Ising model on the 1/5-depleted square lattice, with J₁, J₁′, J₂, Y and h

The infinite 1/5-depleted square lattice consists of the integer points (x, y) with x + 2y not divisible by 5, with metric R² = x² + y². Each site has a spin σ = ±1, and H = Σ J σᵢσⱼ + Σ Y σᵢσⱼσₖσₗ − Σ h σᵢ, counting each pair once, with couplings labelled by symmetry class. Y acts on every image of the square (1,0), (2,0), (1,1), (2,1) (1/4 per site).

class | R² | example | pairs per site
1 | 1 | (1,0) to (2,0) | 1
1′ | 1 | (0,1) to (1,1) | 1/2
2 | 2 | (1,0) to (0,1), ends share no class-1 neighbours | 1

Bound the ground-state energy per site, E₀, for (J₁, J₁′, J₂, Y, h) = (10, 6, −1, 2, 27), (6, 6, 1, −2, 15) and (−3, 2, 1, −1, 3).

With spatial averages M = ⟨σ⟩, C = ⟨σᵢσⱼ⟩ and U = ⟨σᵢσⱼσₖσₗ⟩, the energy per site is E = J₁C₁ + (1/2)J₁′C₁′ + J₂C₂ + (1/4)YU − hM. An inequality that holds in every state of a small cluster can be averaged over all the cluster's symmetry images. That makes it a linear constraint on these moments in any configuration, periodic or not. Below, a, b, c, … are the values on a cluster's sites, in order, and brackets give the classes of their pairs. Each step adds a constraint that the last optimum violates, and minimizes E again. The steps were picked from a wider search, with the final certificate known.

For (10, 6, −1, 2, 27), E = −27M + 10C₁ + 3C₁′ − C₂ + (1/2)U. Term by term, E ≥ −83/2 at the moments (M, C₁, C₁′, C₂, U) = (1, −1, −1, 1, −1).
On the pair a (1,0), b (2,0) [in class 1], L₁ = ⟨(1−a)(1−b)⟩ = 1 − 2M + C₁ ≥ 0. It was −2 at the last optimum; now linear programming gives E ≥ −43/2 at (1, 1, −1, 1, −1).
On (0,1), (1,1) [in class 1′], L₂ = ⟨(1−a)(1−b)⟩ = 1 − 2M + C₁′ ≥ 0. It was −2; now E ≥ −31/2 at (1, 1, 1, 1, −1).
On the square a (1,0), b (2,0), c (1,1), d (2,1), add these lines, whose means follow the arrows:
  −(ab + ac + bd + cd) → −4C₁
  2abcd → 2U
Over 2⁴ states the least sum is −2, so L₃ = 1 − 2C₁ + U ≥ 0. It was −2; now E ≥ −15 at (1/2, 0, 0, 1, −1).
The certificate is E + 15 = (21/2)L₁ + 3L₂ + (1/4)L₃ + (1 − C₂) + (1/4)(1 + U), in which no term is negative. From above, a search of periodic cells suggests σ = −1 only at (0,−1), (−1,0), (1,0), (0,1), with periods (4,−2), (2,4) (16-site cell). Per cell 8 of 16, 4 of 8 and 0 of 16 pairs are antiparallel, which matches the optimum, so E₀ = −15.
Relative to the ordering energy (a uniformly random configuration’s energy minus this one’s), 15, the gap went 177%, 43%, 3.3%, 0, and dropping one constraint reopens it to 137% (L₁), 37% (L₂) or 3.3% (L₃). For general couplings the multipliers are (h − J₁′)/2 on L₁, J₁′/2 on L₂, (h − 2J₁ − J₁′)/4 on L₃, −J₂ on (1 − C₂) and (2J₁ + J₁′ + Y − h)/4 on (1 + U). Varying J₁′ alone, the proof holds for 5 ≤ J₁′ ≤ 7. Below 5 the structure is beaten by σ = +1 everywhere, with moments (1, 1, 1, 1, 1).

For (6, 6, 1, −2, 15), E = −15M + 6C₁ + 3C₁′ + C₂ − (1/2)U. With L₁ to L₃, E ≥ −21/2 at (0, −1, −1, −1, 1).
On (1,0), (0,1), (1,1) [ac in class 1; bc in 1′; ab in 2], ⟨(a+b+c)²⟩ = 3 + 2C₁ + 2C₁′ + 2C₂ ≥ 1, as the sum is odd, so L₄ = 1 + C₁ + C₁′ + C₂ ≥ 0. It was −2; now E ≥ −9 at (1/2, 0, 0, −1, 1).
On (1,0), (0,1) [in class 2], L₅ = ⟨(1−a)(1−b)⟩ = 1 − 2M + C₂ ≥ 0. It was −1; now E ≥ −53/6 at (1/3, −1/3, −1/3, −1/3, 1).
On a (0,−1), b (1,−1), c (1,0), d (2,0), e (−1,1), f (0,1), g (1,1), k (2,1), add:
  −(a + e + k) − 2(b + d + f + g) − 3c → −14M
  ab + cd + cg + dk + ef → 5C₁
  bc + fg → 2C₁′
  2cf + ac + bd → 4C₂
  eg − fk → 0, in a further class 3, with R² = 4
  bf − ae → 0, in a further class 4, with R² = 5
  −cdgk → −U
Over 2⁸ states the least sum is −8, so L₆ = 8 − 14M + 5C₁ + 2C₁′ + 4C₂ − U ≥ 0. It was −4/3; now E ≥ −35/4 at (1/4, −1/2, −1/2, 0, 1).
The certificate is E + 35/4 = (79/16)L₁ + (17/8)L₂ + (3/4)L₄ + (1/16)L₆ + (7/16)(1 − U). Take σ = −1 only at (1,0), (3,0), (0,1), (2,1), (1,3), (0,4), with periods (4,−2), (2,4) (16-site cell). Per cell 12 of 16, 6 of 8 and 8 of 16 pairs are antiparallel, which matches the optimum, so E₀ = −35/4.
Relative to the ordering energy, 35/4, the gap went 20%, 2.9%, 0.95%, 0, and dropping one constraint reopens it to 47% (L₁), 31% (L₂), 8.6% (L₄) or 0.95% (L₆). The simpler choice of σ = −1 only where x + y ≡ 0 mod 2 (8-site cell) has moments (0, −1, −1, 1, 1), so the certificate's nonzero term is L₆ = 4, and it lies (1/16)·4 = 1/4 above the lower bound.

For (−3, 2, 1, −1, 3), E = −3M − 3C₁ + C₁′ + C₂ − (1/4)U. With L₁ to L₆, E ≥ −21/4 at (0, 1, −1, −1, 1).
The certificate is E + 21/4 = L₂ + (1/2)L₅ + 3(1 − C₁) + (1/2)(1 + C₂) + (1/4)(1 − U). Take σ = −1 only where 3x + y ≡ 1, 2, 8, 9 mod 10 (8-site cell). Per cell 0 of 8, 4 of 4 and 8 of 8 pairs are antiparallel, which matches the optimum, so E₀ = −21/4.
Relative to the ordering energy, 21/4, dropping one constraint reopens the gap to 19% (L₂) or 11% (L₅). For general couplings the multipliers are J₁′/2 on L₂, (h − J₁′)/2 on L₅, −J₁ on (1 − C₁), (J₁′ + 2J₂ − h)/2 on (1 + C₂) and −Y/4 on (1 − U). Varying h alone, the proof holds for 2 ≤ h ≤ 4. Above 4 the structure is beaten by σ = +1 everywhere, with moments (1, 1, 1, 1, 1).

The searches whose results were kept took 0.4 s.